Which orbitals need the T2′ condition

Example 1: iminoborane with its B–N–H4 angle at 95°, in 6-31G

Iminoborane (BH₂N, SMILES B=N), with its B–N–H4 angle set to 95°. Its nuclei are fixed at these points, in Å:
B −0.148 0.62 0
N 0.005 −0.611 0
H3 −0.288 1.751 0
H4 0.994 −0.575 0
We keep 10 electrons in 20 localized RHF/6-31G orbitals, and freeze 4 core electrons. Filled in Hartree–Fock: 1 = σ(B–N), 2 = πz(B–N), 3 = σ(B–H3), 4 = sp(N), 5 = σ(N–H4). Empty: 6 = π*(B–N), 7 = πz*(B–N), 8 = σ*(B–N), 9 = σ*(B–H3), 10 = σ*(N–H4). Outer (empty, and beyond the valence shells): 11–14 = s, px, py, pz on B; 15–18 = s, px, py, pz on N; 19 = s on H3; 20 = s on H4.

H is the Hamiltonian in these orbitals, defined by its integrals rounded to doubles, and E₀ is its lowest singlet energy, in this finite basis and not the continuum. Energies are in millihartree, measured from the Hartree–Fock energy, rounded to −80.21133 hartree. Hartree–Fock means the solution that our iterations reach, which need not be the lowest. Bounds are proved, rounding errors included, and other numbers are only computed. The bounds are rounded outwards, and the windows between them come from the printed numbers, as do percentages. A solve can stop short of its optimum, usually by under 0.1 millihartree, so two solves of the same program can differ slightly.

A lower bound L comes from a semidefinite program that writes H − L as a sum of squares, plus terms that vanish at this electron number and spin. The P, Q and G conditions supply the squares O†O in which O is a sum of terms a_p a_q (P), of terms a†_p a†_q (Q), or of terms a†_p a_q and a constant (G). The T2′ condition supplies (C + u)†(C + u) + (C + v)(C + v)†, whose three-body parts cancel. Here C is a sum of cubic terms a†_p a_q a_r, and u and v are sums of single annihilators. We use the doublet part of T2′, in which C has spin ½ and is a sum of terms E_pq a_r, where E_pq = a†_p↑ a_q↑ + a†_p↓ a_q↓. The dual program minimizes the energy over one- and two-electron density matrices that give the vanishing terms a zero mean and no allowed square a negative one. No real state need have these relaxed density matrices. A square's mean is a quadratic form in its coefficients, so each condition says that this form's matrix has no negative eigenvalue. To write it, we normal-order the terms with respect to Hartree–Fock, and count distinct products of spin-orbital operators as orthonormal.

An upper bound comes from a trial state, for which we try two or more choices of orbitals and starting point, suggested by a rough solve with T2′, and keep the most promising. Apart from the bound, we compute the state's second-order perturbation correction, from a random sample of its terms if there are too many to sum.

A selected-CI trial state of about 1.7 million determinants in localized orbitals gives E₀ ≤ −187.3, and second-order perturbation theory would lower its energy by 0.07. P, Q and G give E₀ ≥ −230.2, so the window between the bounds is 42.9 wide.

The whole T2′ matrix has rows for 20³ = 8000 index triples pqr. It gives E₀ ≥ −188.8, a window of 1.5. To see which orbitals it needs, we now allow only the triples with at least two indices in a set A, and let u and v range over all orbitals. Each round tries adding each group of orbitals to A, and keeps the change that gains most. We stop once we have 94% of the whole matrix's gain or 70% of its triples, or when only one group is left. A group's change in occupation is the sum of |occupation − Hartree–Fock occupation| over its orbitals.
group | orbitals | change in occupation in the trial state | in the relaxed density matrices of P, Q and G
σ(B–N) | 1, 8 | 0.044 | 0.059
πz(B–N) | 2, 7 | 0.132 | 0.170
σ(B–H3) | 3, 9 | 0.049 | 0.070
sp(N) | 4 | 0.049 | 0.070
σ(N–H4) | 5, 10 | 0.058 | 0.074
π(B–N) | 6 | 0.044 | 0.060
outer s(B) | 11 | 0.004 | 0.005
outer p(B) | 12–14 | 0.008 | 0.012
outer s(N) | 15 | 0.004 | 0.005
outer p(N) | 16–18 | 0.019 | 0.025
outer(H3) | 19 | 0.003 | 0.004
outer(H4) | 20 | 0.002 | 0.003

Before trying a change, we find the lowest and the fifth-lowest eigenvalue of the enlarged T2′ matrix at the present relaxed density matrices, in thousandths. A negative eigenvalue is a violation, and any above −0.05 is shown as 0. We also find the excess pair energy: how much lower the relaxed density matrices put the mean of H's double excitations ij → ab, from occupied to empty orbitals, than the trial state does. It counts the excitations whose four indices would contain an allowed triple for the first time. We leave it out where it is negligible for every change, and altogether if the relaxed one-electron density matrix, with either none or all of the triples, is far from the trial state's.

Round 1, with A empty.
change | new triples | lowest eigenvalue | fifth | excess pair energy
σ(B–N) | 224 | −1.0 | 0 | 9.3
πz(B–N) | 224 | −6.7 | −3.2 | 14.2
σ(B–H3) | 224 | −4.1 | −1.5 | 6.6
sp(N) | 58 | 0 | 0 | 5.2
σ(N–H4) | 224 | −3.2 | −1.4 | 7.8
π(B–N) | 58 | 0 | 0 | 3.3
outer s(B) | 58 | 0 | 0 | 0.1
outer p(B) | 486 | 0 | 0 | 0.5
outer s(N) | 58 | 0 | 0 | 0.6
outer p(N) | 486 | 0 | 0 | 2.6
outer(H3) | 58 | 0 | 0 | 0.3
outer(H4) | 58 | 0 | 0 | 0.4
Gains (here and below, from the unrounded bounds), largest first: πz(B–N) 0.58, σ(N–H4) 0.44, σ(B–H3) 0.39, σ(B–N) 0.02, sp(N) 0.00, π(B–N) 0.00, outer s(B) 0.00, outer p(B) 0.00, outer s(N) 0.00, outer p(N) 0.00, outer(H3) 0.00, outer(H4) 0.00.
We add πz(B–N), which allows 2³ + 3·2²·18 = 224 triples and gives E₀ ≥ −229.7, a window of 42.4.

Round 2, with A = {2, 7}.
change | new triples | lowest eigenvalue | fifth | excess pair energy
σ(B–N) | 608 | −4.0 | −2.7 | 8.4
σ(B–H3) | 608 | −5.9 | −4.8 | 5.5
sp(N) | 262 | −3.2 | −1.5 | 5.4
σ(N–H4) | 608 | −6.5 | −5.3 | 8.0
π(B–N) | 262 | −4.5 | −2.0 | 2.9
outer s(B) | 262 | −0.7 | −0.1 | 0.4
outer p(B) | 1026 | −1.6 | −0.9 | 1.6
outer s(N) | 262 | −0.7 | −0.2 | 1.0
outer p(N) | 1026 | −3.5 | −2.1 | 4.6
outer(H3) | 262 | −0.6 | −0.2 | 0.3
outer(H4) | 262 | −0.7 | −0.2 | 0.4
Gains, largest first: σ(N–H4) 4.0, σ(B–H3) 2.6, σ(B–N) 2.1, outer p(N) 1.9, π(B–N) 0.58, sp(N) 0.56, outer p(B) 0.51, outer s(B) 0.11, outer s(N) 0.10, outer(H3) 0.05, outer(H4) 0.04.
We add σ(N–H4), which allows 4³ + 3·4²·16 = 832 triples and gives E₀ ≥ −225.7, a window of 38.4.

Round 3, with A = {2, 5, 7, 10}.
change | new triples | lowest eigenvalue | fifth | excess pair energy
σ(B–N) | 896 | −7.4 | −4.9 | 10.8
σ(B–H3) | 896 | −6.8 | −5.6 | 6.5
sp(N) | 418 | −5.4 | −3.8 | 7.0
π(B–N) | 418 | −6.6 | −3.6 | 5.5
outer s(B) | 418 | −0.9 | −0.5 | 0.6
outer p(B) | 1422 | −1.9 | −1.2 | 2.4
outer s(N) | 418 | −1.0 | −0.6 | 1.4
outer p(N) | 1422 | −4.4 | −2.3 | 4.7
outer(H3) | 418 | −0.9 | −0.2 | 0.4
outer(H4) | 418 | −0.9 | −0.6 | 0.2
Gains, largest first: σ(B–N) 8.0, outer p(N) 5.2, σ(B–H3) 4.9, sp(N) 4.6, π(B–N) 3.4, outer p(B) 1.6, outer s(N) 0.78, outer(H4) 0.68, outer s(B) 0.49, outer(H3) 0.17.
We add σ(B–N), which allows 6³ + 3·6²·14 = 1728 triples and gives E₀ ≥ −217.7, a window of 30.4.

Round 4, with A = {1, 2, 5, 7, 8, 10}.
change | new triples | lowest eigenvalue | fifth | excess pair energy
σ(B–H3) | 1088 | −8.7 | −6.0 | 6.7
sp(N) | 526 | −4.7 | −3.4 | 5.8
π(B–N) | 526 | −6.0 | −3.3 | 3.3
outer s(B) | 526 | −1.1 | −0.7 | 0.5
outer p(B) | 1674 | −1.8 | −1.2 | 1.4
outer s(N) | 526 | −1.3 | −0.6 | 1.3
outer p(N) | 1674 | −3.1 | −2.1 | 3.0
outer(H3) | 526 | −1.2 | −0.4 | 0.4
outer(H4) | 526 | −0.9 | −0.5 | 0.2
Gains, largest first: sp(N) 11.0, σ(B–H3) 8.1, outer p(N) 6.6, π(B–N) 5.7, outer p(B) 3.1, outer s(N) 1.9, outer s(B) 1.3, outer(H4) 0.97, outer(H3) 0.47.
We add sp(N), which allows 7³ + 3·7²·13 = 2254 triples and gives E₀ ≥ −206.7, a window of 19.4.

Round 5, with A = {1, 2, 4, 5, 7, 8, 10}.
change | new triples | lowest eigenvalue | fifth | excess pair energy
σ(B–H3) | 1148 | −9.8 | −6.3 | 5.9
π(B–N) | 562 | −5.9 | −3.3 | 2.1
outer s(B) | 562 | −1.0 | −0.5 | 0.4
outer p(B) | 1746 | −1.7 | −1.0 | 0.8
outer s(N) | 562 | −1.2 | −0.4 | 0.1
outer p(N) | 1746 | −2.8 | −1.5 | 0.7
outer(H3) | 562 | −0.9 | −0.5 | 0.4
outer(H4) | 562 | −0.8 | −0.4 | 0.1
Gains, largest first: σ(B–H3) 10.6, π(B–N) 4.7, outer p(N) 4.5, outer p(B) 2.9, outer s(N) 1.7, outer s(B) 1.4, outer(H4) 0.91, outer(H3) 0.72.
We add σ(B–H3), which allows 9³ + 3·9²·11 = 3402 triples and gives E₀ ≥ −196.1, a window of 8.8.

Round 6, with A = {1–5, 7–10}.
change | new triples | lowest eigenvalue | fifth
π(B–N) | 598 | −1.9 | −0.9
outer s(B) | 598 | −0.7 | −0.3
outer p(B) | 1782 | −1.0 | −0.6
outer s(N) | 598 | −1.0 | −0.4
outer p(N) | 1782 | −1.8 | −0.9
outer(H3) | 598 | −0.9 | −0.4
outer(H4) | 598 | −0.7 | −0.2
Gains, largest first: outer p(N) 3.4, π(B–N) 3.0, outer p(B) 2.3, outer s(N) 1.5, outer s(B) 1.0, outer(H4) 0.76, outer(H3) 0.70.
We add outer p(N), which allows 12³ + 3·12²·8 = 5184 triples and gives E₀ ≥ −192.7, a window of 5.4.

Round 7, with A = {1–5, 7–10, 16–18}.
change | new triples | lowest eigenvalue | fifth
π(B–N) | 562 | −1.3 | −0.5
outer s(B) | 562 | −0.6 | −0.3
outer p(B) | 1566 | −0.8 | −0.5
outer s(N) | 562 | −0.4 | −0.2
outer(H3) | 562 | −0.8 | −0.4
outer(H4) | 562 | −0.6 | −0.2
Gains, largest first: π(B–N) 1.9, outer p(B) 1.7, outer s(B) 0.86, outer(H3) 0.67, outer(H4) 0.58, outer s(N) 0.57.
We add π(B–N), which allows 13³ + 3·13²·7 = 5746 triples and gives E₀ ≥ −190.8, a window of 3.5.

So 72% of the triples gain 39.4 of the possible 41.4, or 95%.

Example 2: iminoborane with its B–N–H4 angle at 155°, in 6-31G

The definitions and methods carry over from above, with every symbol now referring to this example.

Iminoborane (BH₂N, SMILES B=N), with its B–N–H4 angle set to 155°. Its nuclei are fixed at these points, in Å:
B −0.441 0.533 0
N 0.307 −0.456 0
H3 −1.128 1.443 0
H4 1.181 −0.919 0
We keep 10 electrons in 20 localized RHF/6-31G orbitals, and freeze 4 core electrons. Filled in Hartree–Fock: 1 = σ(B–N), 2 = π(B–N), 3 = πz(B–N), 4 = σ(B–H3), 5 = σ(N–H4). Empty: 6 = σ*(B–N), 7 = π*(B–N), 8 = πz*(B–N), 9 = σ*(B–H3), 10 = σ*(N–H4). Outer (empty, and beyond the valence shells): 11–14 = s, px, py, pz on B; 15–18 = s, px, py, pz on N; 19 = s on H3; 20 = s on H4.

Energies are in millihartree, measured from the Hartree–Fock energy, rounded to −80.26158 hartree.

A selected-CI trial state of about 500,000 determinants in localized orbitals gives E₀ ≤ −190.1, and second-order perturbation theory would lower its energy by 0.24. P, Q and G give E₀ ≥ −228.8, so the window between the bounds is 38.7 wide.

The whole T2′ matrix has rows for 20³ = 8000 index triples pqr. It gives E₀ ≥ −191.5, a window of 1.4. To see which orbitals it needs, we now allow only the triples with at least two indices in a set A, and let u and v range over all orbitals. Each round tries adding each group of orbitals to A, and also loosening the rule so that a triple needs one index fewer in A, and keeps the change that gains most per new triple.
group | orbitals | change in occupation in the trial state | in the relaxed density matrices of P, Q and G
σ(B–N) | 1, 6 | 0.043 | 0.055
π(B–N) | 2, 7 | 0.122 | 0.159
πz(B–N) | 3, 8 | 0.123 | 0.158
σ(B–H3) | 4, 9 | 0.047 | 0.066
σ(N–H4) | 5, 10 | 0.049 | 0.063
outer s(B) | 11 | 0.004 | 0.005
outer p(B) | 12–14 | 0.008 | 0.012
outer s(N) | 15 | 0.003 | 0.004
outer p(N) | 16–18 | 0.018 | 0.023
outer(H3) | 19 | 0.003 | 0.004
outer(H4) | 20 | 0.002 | 0.003

Round 1, with A empty.
change | new triples | lowest eigenvalue | fifth | excess pair energy
σ(B–N) | 224 | −2.2 | −0.1 | 8.5
π(B–N) | 224 | −5.4 | −1.7 | 11.5
πz(B–N) | 224 | −6.5 | −2.9 | 13.0
σ(B–H3) | 224 | −3.5 | −1.7 | 6.1
σ(N–H4) | 224 | −3.3 | −1.6 | 6.9
outer s(B) | 58 | 0 | 0 | 0.1
outer p(B) | 486 | 0 | 0 | 0.5
outer s(N) | 58 | 0 | 0 | 0.6
outer p(N) | 486 | 0 | 0 | 2.4
outer(H3) | 58 | 0 | 0 | 0.2
outer(H4) | 58 | 0 | 0 | 0.4
Gains (here and below, from the unrounded bounds), largest first: σ(N–H4) 0.64, σ(B–H3) 0.45, πz(B–N) 0.42, π(B–N) 0.23, σ(B–N) 0.20, outer s(B) 0.00, outer p(B) 0.00, outer s(N) 0.00, outer p(N) 0.00, outer(H3) 0.00, outer(H4) 0.00.
We add σ(N–H4), which allows 2³ + 3·2²·18 = 224 triples and gives E₀ ≥ −228.1, a window of 38.0.

Round 2, with A = {5, 10}.
change | new triples | lowest eigenvalue | fifth | excess pair energy
σ(B–N) | 608 | −4.9 | −4.1 | 12.2
π(B–N) | 608 | −6.6 | −4.0 | 12.7
πz(B–N) | 608 | −7.0 | −4.8 | 12.8
σ(B–H3) | 608 | −5.0 | −3.4 | 6.7
outer s(B) | 262 | −0.5 | −0.3 | 0.4
outer p(B) | 1026 | −0.7 | −0.5 | 1.2
outer s(N) | 262 | −0.7 | −0.4 | 1.4
outer p(N) | 1026 | −1.9 | −1.2 | 3.2
outer(H3) | 262 | −0.2 | 0 | 0.3
outer(H4) | 262 | −0.8 | −0.5 | 0.3
looser rule | 1944 | −10.2 | −6.1 | 6.9
Gains, largest first: looser rule 8.5, σ(B–N) 3.0, π(B–N) 2.6, πz(B–N) 2.6, σ(B–H3) 1.4, outer p(N) 1.2, outer(H4) 0.33, outer s(N) 0.28, outer p(B) 0.27, outer s(B) 0.11, outer(H3) 0.02.
We add σ(B–N), which allows 4³ + 3·4²·16 = 832 triples and gives E₀ ≥ −225.2, a window of 35.1.

Round 3, with A = {1, 5, 6, 10}.
change | new triples | lowest eigenvalue | fifth | excess pair energy
π(B–N) | 896 | −7.3 | −4.7 | 11.0
πz(B–N) | 896 | −7.8 | −5.3 | 10.7
σ(B–H3) | 896 | −8.2 | −5.4 | 8.2
outer s(B) | 418 | −0.8 | −0.5 | 0.7
outer p(B) | 1422 | −1.5 | −0.8 | 1.8
outer s(N) | 418 | −1.0 | −0.7 | 2.1
outer p(N) | 1422 | −2.7 | −1.7 | 3.4
outer(H3) | 418 | −0.4 | −0.2 | 0.4
outer(H4) | 418 | −0.9 | −0.7 | 0.6
looser rule | 3072 | −10.0 | −6.6 | 7.7
Gains, largest first: looser rule 17.1, πz(B–N) 5.5, π(B–N) 5.4, σ(B–H3) 4.5, outer p(N) 4.0, outer p(B) 1.4, outer s(N) 1.1, outer(H4) 0.84, outer s(B) 0.54, outer(H3) 0.15.
We add πz(B–N), which allows 6³ + 3·6²·14 = 1728 triples and gives E₀ ≥ −219.6, a window of 29.5.

Round 4, with A = {1, 3, 5, 6, 8, 10}.
change | new triples | lowest eigenvalue | fifth | excess pair energy
π(B–N) | 1088 | −9.4 | −6.8 | 8.2
σ(B–H3) | 1088 | −9.5 | −5.6 | 6.0
outer s(B) | 526 | −0.9 | −0.6 | 0.6
outer p(B) | 1674 | −1.8 | −1.0 | 1.5
outer s(N) | 526 | −0.7 | −0.6 | 1.1
outer p(N) | 1674 | −2.4 | −1.7 | 2.7
outer(H3) | 526 | −0.7 | −0.3 | 0.4
outer(H4) | 526 | −0.9 | −0.5 | 0.4
looser rule | 3528 | −10.2 | −6.6 | 5.6
Gains, largest first: looser rule 19.0, π(B–N) 15.4, outer p(N) 6.3, σ(B–H3) 6.1, outer p(B) 2.7, outer s(N) 1.5, outer s(B) 1.1, outer(H4) 0.99, outer(H3) 0.37.
We add π(B–N), which allows 8³ + 3·8²·12 = 2816 triples and gives E₀ ≥ −204.2, a window of 14.1.

Round 5, with A = {1–3, 5–8, 10}.
change | new triples | lowest eigenvalue | fifth | excess pair energy
σ(B–H3) | 1184 | −5.8 | −4.9 | 3.3
outer s(B) | 586 | −1.1 | −0.4 | 0.4
outer p(B) | 1782 | −1.7 | −0.8 | 0.8
outer s(N) | 586 | −0.7 | −0.4 | 0.2
outer p(N) | 1782 | −2.8 | −1.4 | 0.8
outer(H3) | 586 | −0.7 | −0.4 | 0.4
outer(H4) | 586 | −0.8 | −0.4 | 0.0
looser rule | 3456 | −6.4 | −4.5 | 1.9
Gains, largest first: looser rule 10.5, σ(B–H3) 8.6, outer p(N) 3.6, outer p(B) 3.0, outer s(B) 1.4, outer s(N) 1.2, outer(H4) 0.88, outer(H3) 0.74.
We add σ(B–H3), which allows 10³ + 3·10²·10 = 4000 triples and gives E₀ ≥ −195.6, a window of 5.5.

Round 6, with A = {1–10}.
change | new triples | lowest eigenvalue | fifth
outer s(B) | 598 | −0.9 | −0.3
outer p(B) | 1746 | −1.1 | −0.5
outer s(N) | 598 | −0.6 | −0.2
outer p(N) | 1746 | −1.0 | −0.5
outer(H3) | 598 | −1.2 | −0.5
outer(H4) | 598 | −0.7 | −0.2
looser rule | 3000 | −2.0 | −1.2
Gains, largest first: looser rule 4.0, outer p(N) 2.0, outer p(B) 1.9, outer s(B) 1.1, outer s(N) 0.98, outer(H3) 0.85, outer(H4) 0.68.
We add outer s(B), which allows 11³ + 3·11²·9 = 4598 triples and gives E₀ ≥ −194.6, a window of 4.5.

Round 7, with A = {1–11}.
change | new triples | lowest eigenvalue | fifth
outer p(B) | 1674 | −0.5 | −0.3
outer s(N) | 586 | −0.6 | −0.2
outer p(N) | 1674 | −0.9 | −0.4
outer(H3) | 586 | −0.7 | −0.2
outer(H4) | 586 | −0.6 | −0.2
looser rule | 2673 | −1.2 | −0.7
Gains, largest first: looser rule 3.0, outer p(N) 1.7, outer p(B) 1.4, outer s(N) 0.87, outer(H4) 0.60, outer(H3) 0.54.
We add outer s(N), which allows 12³ + 3·12²·8 = 5184 triples and gives E₀ ≥ −193.7, a window of 3.6.

So 65% of the triples gain 35.1 of the possible 37.3, or 94%.

Example 3: vinylborane with its C1–C2–B–H7 dihedral at 120°, in the valence orbitals of 6-31G

The definitions and methods carry over from above, with every symbol now referring to this example.

Vinylborane (C₂H₅B, SMILES C=CB, with its heavy atoms numbered from the left), turned about its C2–B bond so that the dihedral C1–C2–B–H7 is 120° (from 0°). Its nuclei are fixed at these points, in Å:
C1 −0.515 0.013 −1.076
C2 0.323 0.32 −0.084
B 0.267 −0.332 1.314
H4 −1.291 −0.725 −0.945
H5 −0.468 0.475 −2.052
H6 1.076 1.073 −0.297
H7 1.194 −0.922 1.714
H8 −0.695 −0.239 1.972
We keep 16 electrons in 17 localized RHF/6-31G valence orbitals, freeze 6 core electrons and leave out everything beyond the span of the intrinsic atomic orbitals (built on a minimal ANO-RCC basis). Filled in Hartree–Fock: 1 = σ(C1–C2), 2 = π(C1–C2), 3 = σ(C1–H4), 4 = σ(C1–H5), 5 = σ(C2–B), 6 = σ(C2–H6), 7 = σ(B–H7), 8 = σ(B–H8). Empty: 9 = σ*(C1–C2), 10 = π*(C1–C2), 11 = σ*(C1–H4), 12 = σ*(C1–H5), 13 = σ*(C2–B), 14 = σ*(C2–H6), 15 = p(B), 16 = σ*(B–H7), 17 = σ*(B–H8).

Energies are in millihartree, measured from the Hartree–Fock energy, rounded to −103.24205 hartree.

A selected-CI trial state of about 1 million determinants in localized orbitals gives E₀ ≤ −180.1, and second-order perturbation theory would lower its energy by 0.08. P, Q and G give E₀ ≥ −247.2, so the window between the bounds is 67.1 wide.

The whole T2′ matrix has rows for 17³ = 4913 index triples pqr. It gives E₀ ≥ −181.9, a window of 1.8. To see which orbitals it needs, we now allow only the triples with at least two indices in a set A, and let u and v range over all orbitals. Each round tries adding each group of orbitals to A, and also loosening the rule so that a triple needs one index fewer in A, and keeps the change that gains most per new triple.
group | orbitals | change in occupation in the trial state | in the relaxed density matrices of P, Q and G
σ(C1–C2) | 1, 9 | 0.041 | 0.058
π(C1–C2) | 2, 10 | 0.162 | 0.210
σ(C1–H4) | 3, 11 | 0.044 | 0.061
σ(C1–H5) | 4, 12 | 0.044 | 0.061
σ(C2–B) | 5, 13 | 0.042 | 0.068
σ(C2–H6) | 6, 14 | 0.046 | 0.065
σ(B–H7) | 7, 16 | 0.038 | 0.058
σ(B–H8) | 8, 17 | 0.039 | 0.058
p(B) | 15 | 0.013 | 0.043

Round 1, with A empty.
change | new triples | lowest eigenvalue | fifth | excess pair energy
σ(C1–C2) | 188 | −4.8 | −3.1 | 11.8
π(C1–C2) | 188 | −9.0 | −4.4 | 16.1
σ(C1–H4) | 188 | −5.4 | −3.9 | 6.4
σ(C1–H5) | 188 | −5.4 | −3.7 | 6.3
σ(C2–B) | 188 | −4.6 | −3.0 | 12.1
σ(C2–H6) | 188 | −4.4 | −3.0 | 6.6
σ(B–H7) | 188 | −4.6 | −2.8 | 5.7
σ(B–H8) | 188 | −4.6 | −2.9 | 5.7
p(B) | 49 | −0.4 | 0 | 3.2
Gains (here and below, from the unrounded bounds), largest first: σ(C1–H4) 1.9, σ(C1–H5) 1.9, σ(C1–C2) 1.6, σ(C2–H6) 1.5, π(C1–C2) 1.2, σ(B–H7) 1.2, σ(B–H8) 1.2, σ(C2–B) 1.0, p(B) 0.01.
We add σ(C1–H4), which allows 2³ + 3·2²·15 = 188 triples and gives E₀ ≥ −245.3, a window of 65.2.

Round 2, with A = {3, 11}.
change | new triples | lowest eigenvalue | fifth | excess pair energy
σ(C1–C2) | 500 | −8.4 | −7.0 | 14.1
π(C1–C2) | 500 | −9.8 | −7.5 | 15.5
σ(C1–H5) | 500 | −10.1 | −7.7 | 10.3
σ(C2–B) | 500 | −6.2 | −4.9 | 13.4
σ(C2–H6) | 500 | −8.5 | −5.1 | 8.6
σ(B–H7) | 500 | −5.5 | −3.7 | 5.9
σ(B–H8) | 500 | −5.5 | −3.8 | 5.9
p(B) | 217 | −3.9 | −2.0 | 3.8
looser rule | 1350 | −13.2 | −9.4 | 9.6
Gains, largest first: looser rule 10.2, σ(C1–H5) 7.2, σ(C1–C2) 6.4, π(C1–C2) 5.5, σ(C2–H6) 3.6, σ(C2–B) 2.8, σ(B–H7) 1.7, σ(B–H8) 1.7, p(B) 0.49.
We add σ(C1–H5), which allows 4³ + 3·4²·13 = 688 triples and gives E₀ ≥ −238.1, a window of 58.0.

Round 3, with A = {3, 4, 11, 12}.
change | new triples | lowest eigenvalue | fifth | excess pair energy
σ(C1–C2) | 716 | −6.7 | −5.5 | 10.9
π(C1–C2) | 716 | −9.9 | −7.0 | 12.9
σ(C2–B) | 716 | −7.2 | −5.8 | 14.7
σ(C2–H6) | 716 | −10.9 | −5.7 | 9.3
σ(B–H7) | 716 | −6.9 | −4.2 | 6.1
σ(B–H8) | 716 | −6.5 | −4.3 | 6.1
p(B) | 337 | −4.3 | −2.7 | 4.2
looser rule | 2028 | −10.5 | −7.6 | 7.9
Gains, largest first: looser rule 11.9, π(C1–C2) 8.4, σ(C1–C2) 7.2, σ(C2–H6) 5.1, σ(C2–B) 4.5, σ(B–H8) 2.3, σ(B–H7) 2.2, p(B) 1.2.
We add π(C1–C2), which allows 6³ + 3·6²·11 = 1404 triples and gives E₀ ≥ −229.7, a window of 49.6.

Round 4, with A = {2–4, 10–12}.
change | new triples | lowest eigenvalue | fifth | excess pair energy
σ(C1–C2) | 836 | −8.4 | −7.0 | 8.1
σ(C2–B) | 836 | −8.4 | −7.7 | 13.1
σ(C2–H6) | 836 | −10.6 | −7.2 | 7.9
σ(B–H7) | 836 | −9.0 | −6.6 | 7.5
σ(B–H8) | 836 | −8.8 | −6.5 | 7.3
p(B) | 409 | −7.3 | −5.2 | 5.8
looser rule | 2178 | −18.4 | −10.4 | 7.6
Gains, largest first: looser rule 16.3, σ(C1–C2) 9.8, σ(C2–H6) 8.7, σ(C2–B) 8.6, σ(B–H7) 4.7, σ(B–H8) 4.7, p(B) 3.2.
We add σ(C1–C2), which allows 8³ + 3·8²·9 = 2240 triples and gives E₀ ≥ −219.9, a window of 39.8.

Round 5, with A = {1–4, 9–12}.
change | new triples | lowest eigenvalue | fifth | excess pair energy
σ(C2–B) | 860 | −9.9 | −7.5 | 12.0
σ(C2–H6) | 860 | −10.3 | −7.9 | 7.3
σ(B–H7) | 860 | −9.4 | −6.7 | 7.4
σ(B–H8) | 860 | −8.8 | −6.6 | 7.1
p(B) | 433 | −7.7 | −5.8 | 5.9
looser rule | 1944 | −13.2 | −9.2 | 8.1
Gains, largest first: looser rule 15.5, σ(C2–B) 11.6, σ(C2–H6) 11.0, σ(B–H7) 5.6, σ(B–H8) 5.5, p(B) 4.2.
We add σ(C2–B), which allows 10³ + 3·10²·7 = 3100 triples and gives E₀ ≥ −208.3, a window of 28.2.

Round 6, with A = {1–5, 9–13}.
change | new triples | lowest eigenvalue | fifth | excess pair energy
σ(C2–H6) | 788 | −8.8 | −6.8 | 3.8
σ(B–H7) | 788 | −11.7 | −8.1 | 6.7
σ(B–H8) | 788 | −11.7 | −8.1 | 6.7
p(B) | 409 | −7.2 | −5.0 | 4.1
looser rule | 1470 | −12.4 | −8.6 | 5.8
Gains, largest first: looser rule 15.7, σ(C2–H6) 10.6, σ(B–H7) 9.2, σ(B–H8) 9.2, p(B) 4.7.
We add σ(C2–H6), which allows 12³ + 3·12²·5 = 3888 triples and gives E₀ ≥ −197.7, a window of 17.6.

So 79% of the triples gain 49.5 of the possible 65.3, or 76%.

Example 4: arsine with the three bonds at As each 32° out of plane, in 6-31G

The definitions and methods carry over from above, with every symbol now referring to this example.

Arsine (AsH₃, SMILES [AsH3]), with the three bonds at As each 32° out of plane. Its nuclei are fixed at these points, in Å:
As 0 −0.066 0
H2 0.634 0.727 −1.099
H3 −1.269 0.727 0
H4 0.634 0.727 1.099
We keep 8 electrons in 19 localized RHF/6-31G orbitals, and freeze 28 core electrons. Filled in Hartree–Fock: 1 = sp(As), 2 = σ(As–H2), 3 = σ(As–H3), 4 = σ(As–H4). Empty: 5 = σ*(As–H2), 6 = σ*(As–H3), 7 = σ*(As–H4). Outer (empty, and beyond the valence shells): 8–16 = s, px, py, pz, dxy, dyz, dz², dxz, dx²−y² on As; 17 = s on H2; 18 = s on H3; 19 = s on H4.

Energies are in millihartree, measured from the Hartree–Fock energy, rounded to −2235.55430 hartree.

A selected-CI trial state of about 400,000 determinants in localized orbitals gives E₀ ≤ −84.3, and second-order perturbation theory would lower its energy by 0.02. P, Q and G give E₀ ≥ −100.3, so the window between the bounds is 16.0 wide.

The whole T2′ matrix has rows for 19³ = 6859 index triples pqr. It gives E₀ ≥ −84.7, a window of 0.4. To see which orbitals it needs, we now allow only the triples with at least two indices in a set A, and let u and v range over all orbitals. Each round tries adding each group of orbitals to A, and also loosening the rule so that a triple needs one index fewer in A, and keeps the change that gains most per new triple. Where two tries are the same up to symmetry, we may solve just one.
group | orbitals | change in occupation in the trial state | in the relaxed density matrices of P, Q and G
sp(As) | 1 | 0.029 | 0.046
σ(As–H2) | 2, 5 | 0.067 | 0.078
σ(As–H3) | 3, 6 | 0.067 | 0.078
σ(As–H4) | 4, 7 | 0.067 | 0.078
outer s(As) | 8 | 0.004 | 0.006
outer p(As) | 9–11 | 0.015 | 0.024
outer d(As) | 12–16 | 0.001 | 0.001
outer(H2) | 17 | 0.003 | 0.003
outer(H3) | 18 | 0.003 | 0.003
outer(H4) | 19 | 0.003 | 0.003

We start with σ(As–H3), where the trial state changes the occupations most. That allows 2³ + 3·2²·17 = 212 triples and gives E₀ ≥ −99.8, a window of 15.5.

Round 1, with A = {3, 6}.
change | new triples | lowest eigenvalue | fifth | excess pair energy
sp(As) | 247 | −4.8 | −3.9 | 4.7
σ(As–H2) | 572 | −7.2 | −5.4 | 5.5
σ(As–H4) | 572 | −7.2 | −5.4 | 5.5
outer s(As) | 247 | −0.8 | −0.3 | 0.4
outer p(As) | 963 | −2.6 | −1.8 | 2.1
outer d(As) | 1895 | −0.2 | −0.1 | 0.5
outer(H2) | 247 | −0.3 | −0.1 | 0.3
outer(H3) | 247 | −0.7 | −0.3 | 0.1
outer(H4) | 247 | −0.3 | −0.1 | 0.3
looser rule | 1734 | −8.5 | −6.3 | 3.8
Gains (here and below, from the unrounded bounds), largest first: looser rule 4.9, σ(As–H2) 2.7, σ(As–H4) 2.7, sp(As) 1.3, outer p(As) 1.1, outer(H3) 0.20, outer s(As) 0.18, outer d(As) 0.16, outer(H2) 0.05, outer(H4) 0.05.
We add sp(As), which allows 3³ + 3·3²·16 = 459 triples and gives E₀ ≥ −98.5, a window of 14.2.

Round 2, with A = {1, 3, 6}.
change | new triples | lowest eigenvalue | fifth | excess pair energy
σ(As–H2) | 716 | −7.6 | −6.0 | 3.7
σ(As–H4) | 716 | −7.6 | −6.0 | 3.7
outer s(As) | 325 | −1.4 | −0.7 | 0.2
outer p(As) | 1161 | −3.2 | −2.2 | 2.1
outer d(As) | 2165 | −0.3 | −0.2 | 0.3
outer(H2) | 325 | −0.5 | −0.2 | 0.3
outer(H3) | 325 | −1.0 | −0.5 | 0.1
outer(H4) | 325 | −0.5 | −0.2 | 0.3
looser rule | 2304 | −9.6 | −5.8 | 2.3
Gains, largest first: looser rule 7.4, σ(As–H2) 4.7, σ(As–H4) 4.7, outer p(As) 2.0, outer(H3) 0.54, outer s(As) 0.48, outer d(As) 0.41, outer(H2) 0.13, outer(H4) 0.13.
We add σ(As–H2), which allows 5³ + 3·5²·14 = 1175 triples and gives E₀ ≥ −93.8, a window of 9.5.

Round 3, with A = {1–3, 5, 6}.
change | new triples | lowest eigenvalue | fifth | excess pair energy
σ(As–H4) | 932 | −6.3 | −4.1 | 2.7
outer s(As) | 445 | −1.2 | −0.6 | 0.1
outer p(As) | 1449 | −3.0 | −1.5 | 1.1
outer d(As) | 2525 | −0.3 | −0.2 | 0.4
outer(H2) | 445 | −1.0 | −0.4 | 0.1
outer(H3) | 445 | −1.0 | −0.4 | 0.1
outer(H4) | 445 | −0.5 | −0.3 | 0.2
looser rule | 2940 | −5.9 | −3.3 | 1.5
Gains, largest first: looser rule 7.1, σ(As–H4) 6.9, outer p(As) 3.2, outer d(As) 0.88, outer s(As) 0.86, outer(H3) 0.65, outer(H2) 0.64, outer(H4) 0.43.
We add σ(As–H4), which allows 7³ + 3·7²·12 = 2107 triples and gives E₀ ≥ −86.9, a window of 2.6.

Round 4, with A = {1–7}.
change | new triples | lowest eigenvalue | fifth
outer s(As) | 517 | −0.7 | −0.3
outer p(As) | 1593 | −1.3 | −0.5
outer d(As) | 2645 | −0.2 | −0.1
outer(H2) | 517 | −0.8 | −0.1
outer(H3) | 517 | −0.8 | −0.1
outer(H4) | 517 | −0.8 | −0.1
looser rule | 3024 | −1.6 | −0.7
Gains, largest first: looser rule 2.2, outer p(As) 1.5, outer s(As) 0.66, outer d(As) 0.54, outer(H2) 0.44, outer(H3) 0.44, outer(H4) 0.44.
We add outer s(As), which allows 8³ + 3·8²·11 = 2624 triples and gives E₀ ≥ −86.3, a window of 2.0.

Round 5, with A = {1–8}.
change | new triples | lowest eigenvalue | fifth
outer p(As) | 1611 | −0.6 | −0.3
outer d(As) | 2615 | −0.2 | −0.1
outer(H2) | 535 | −0.6 | −0.1
outer(H3) | 535 | −0.6 | −0.1
outer(H4) | 535 | −0.6 | −0.1
looser rule | 2904 | −1.0 | −0.4
Gains, largest first: looser rule 1.6, outer p(As) 0.99, outer d(As) 0.49, outer(H2) 0.36, outer(H3) 0.36, outer(H4) 0.36.
We add outer(H2), which allows 9³ + 3·9²·10 = 3159 triples and gives E₀ ≥ −85.9, a window of 1.6.

Round 6, with A = {1–8, 17}.
change | new triples | lowest eigenvalue | fifth
outer p(As) | 1593 | −0.6 | −0.2
outer d(As) | 2525 | −0.2 | −0.1
outer(H3) | 541 | −0.6 | −0.1
outer(H4) | 541 | −0.6 | −0.1
looser rule | 2700 | −0.9 | −0.4
Gains, largest first: looser rule 1.2, outer p(As) 0.83, outer d(As) 0.44, outer(H3) 0.34, outer(H4) 0.34.
We add outer(H3), which allows 10³ + 3·10²·9 = 3700 triples and gives E₀ ≥ −85.6, a window of 1.3.

So 54% of the triples gain 14.7 of the possible 15.6, or 94%.